First hole band in a continuum model of twisted bilayer MoTe₂ at 2°, with a 40 meV bias

Take a moiré period of 10.1 nm and a mass of 0.6 mₑ, rounded so that a wave p = (h, j), in reciprocal vectors 60° apart, costs 33|p|² = 33(h² + hj + j²) meV. Summing over g = (1, 0), (−1, 1), (0, −1), and with illustrative couplings, one valley's holes see −10 Σ cos(g·r + 145°) + 20 in layer 1 and −10 Σ cos(g·r − 145°) − 20 in layer 2. Tunnelling out of layer 2 multiplies by −9 Σ exp(iq·r), over q = (−1/3, −1/3), (2/3, −1/3), (−1/3, 2/3). Bloch vector k has p = k + G + K in layer 1 and k + G − K in layer 2, with K = (1/3, 1/3). G is any reciprocal vector. With bands E₁(k) ≤ E₂(k) ≤ …, bound the first one's width W and the gap Δ = min E₂ − max E₁, and test whether the band is topological.

Bounds not marked as approximate are rounded outwards (lower ones down, upper ones up), scaled squared distances up and margins down. Percentages and bounds on W and Δ come from the printed numbers.

The potential is at least −47.2 and the tunnelling at most 27 in norm, so H ≥ 33|p|² − 74.2. Using that on the waves beyond a cutoff, in the Schur complement, gives a lower matrix to set against Ritz's. At Γ and ±K, combine each wave with its turns by 120°, which takes (1, 0) to (−1, 1), and by 240°, weighted by 1, ωᵐ and ω²ᵐ, with ω = exp(2πi/3). H conserves this rotation index m, and the waves with |p|² ≤ 1/3 give these small matrices:

k | m | layer: diagonal entry | size of coupling | lowest level ≤ | with more waves
Γ | 0 | 1: 11 + 20 − 10 cos 145° ≈ 39.19; 2: 11 − 20 − 10 cos 145° ≈ −0.81 | 18 | −7.71 | [−9.57, −9.56]
Γ | 1 | 1: 11 + 20 − 10 cos 265° ≈ 31.87; 2: 11 − 20 − 10 cos 265° ≈ −8.13 | 9 | −10.06 | [−12.02, −12.01]
Γ | 2 | 1: 11 + 20 − 10 cos 25° ≈ 21.94; 2: 11 − 20 − 10 cos 25° ≈ −18.06 | 9 | −19.99 | [−22.49, −22.48]
K | 0 | 1: 11 + 20 − 10 cos 145° ≈ 39.19; 2: −20 | 9√3 | −23.85 | [−27.10, −27.09]
K | 1 | 1: 11 + 20 − 10 cos 25° ≈ 21.94 | – | 21.94 | [4.03, 4.04]
K | 2 | 1: 11 + 20 − 10 cos 265° ≈ 31.872 | – | 31.88 | [2.62, 2.63]
−K | 0 | 1: 20; 2: 11 − 20 − 10 cos 145° ≈ −0.81 | 9√3 | −9.14 | [−11.54, −11.53]
−K | 1 | 2: 11 − 20 − 10 cos 25° ≈ −18.06 | – | −18.06 | [−22.28, −22.27]
−K | 2 | 2: 11 − 20 − 10 cos 265° ≈ −8.128 | – | −8.12 | [−11.43, −11.42]

In the whole zone |k| ≤ 1/√3, and one lower matrix serves for all levels below 4 if the omitted waves lie higher:

waves | omitted waves at least | upper − lower for E₁ and E₂ at the corners
24 | 33(√(13/3) − 1/√3)² − 74.2 ≈ 0.5 | no bound
42 | 33(√(19/3) − 1/√3)² − 74.2 ≈ 50 | up to about 0.19
72 | 33(√(31/3) − 1/√3)² − 74.2 ≈ 155 | up to about 0.0011

The rotations and a mirror with complex conjugation leave 1/6 of the zone, a triangle with corners Γ = (0, 0), K′ = (2/3, −1/3) and K = (1/3, 1/3) (K′ is equivalent to −K). Cut it into cells, and let μ ≤ E₁ be the lower matrix's least eigenvalue. For any point c, μ − 33|k − c|² is concave in k, so its least value at the corners bounds the whole cell. With rounded entries, four triangles give E₁ ≥ −27.71:

corners | μ there | c | 33 × squared distance to c | least difference
Γ, (1/3, −1/6), (1/6, 1/6) | −22.49, −23.09, −25.10 | (0.19, 0.12) | 2.42, 2.04, 0.06 | −25.16
(1/6, 1/6), (1/3, −1/6), K | −25.10, −23.09, −27.10 | (0.33, 0.2) | 1.10, 4.40, 0.61 | −27.71
(1/3, −1/6), (1/2, 0), K | −23.09, −25.08, −27.10 | (0.33, 0.2) | 4.40, 1.16, 0.61 | −27.71
(1/3, −1/6), K′, (1/2, 0) | −23.09, −22.28, −25.08 | (0.48, −0.02) | 2.13, 2.46, 0.04 | −25.22

From above, freeze each cell's lowest state at its centre. Its energy is convex in k, so the corners prove E₁ ≤ −20.59:

corners | frozen state's energy there
Γ, (1/3, −1/6), (1/6, 1/6) | −21.03, −22.17, −23.77
(1/6, 1/6), (1/3, −1/6), K | −24.99, −20.62, −26.32
(1/3, −1/6), (1/2, 0), K | −20.59, −24.96, −26.35
(1/3, −1/6), K′, (1/2, 0) | −22.12, −20.77, −23.75

E₂ is bounded from below like E₁, after adding to the lower matrix a large multiple of the projector on the centre's lowest state, which has rank one. Conversely, E₁ ≤ −27.0966 at K, E₁ ≥ −22.2720 at K′ and E₂ ≤ −13.7426 at about (0.354, −0.177), found by the bisection below, so Δ ≤ 8.5294 and W ≥ 4.8246. The slack is the distance to that, as a share of it. Now bisect the worst cell repeatedly, each half keeping its parent's bound if that is better. Here the corner values and distances aren't rounded.

triangles, at most | min E₁ ≥ | max E₁ ≤ | min E₂ ≥ | W ≤ | slack | time
4 | −27.64 | −20.59 | −15.48 | 7.05 | 46% | 0.2 s
16 | −27.10 | −21.96 | −14.30 | 5.14 | 6.5% | 0.7 s
64 | −27.0982 | −22.2718 | −13.7501 | 4.8264 | 0.037% | 2.1 s

So 4.8246 ≤ W ≤ 4.8264 and 8.5217 ≤ Δ ≤ 8.5294 meV. The band is isolated, with Δ/W ≥ 1.7, and has m = 2, 0 and 1 at Γ, K and −K. Up to sign, their sum is the Chern number modulo 3, so that is a multiple of 3, perhaps zero.

As the phase varies from its 145°, these are the lowest state's m and the least margin by which it lies below the next:

phase | Γ | K | −K
10° | 0, by 20 | 0, by 32 | 0, by 21
40° | 0, by 13 | 0, by 29 | 0, by 14
70° | 0, by 2.7 | 0, by 24 | 0, by 3.5
100° | 2, by 7.4 | 0, by 26 | 1, by 6.1
130° | 2, by 12 | 0, by 29 | 1, by 10
160° | 2, by 6.4 | 0, by 28 | 1, by 6.7

So bands 1 and 2 touch at Γ and −K between 70 and 100°.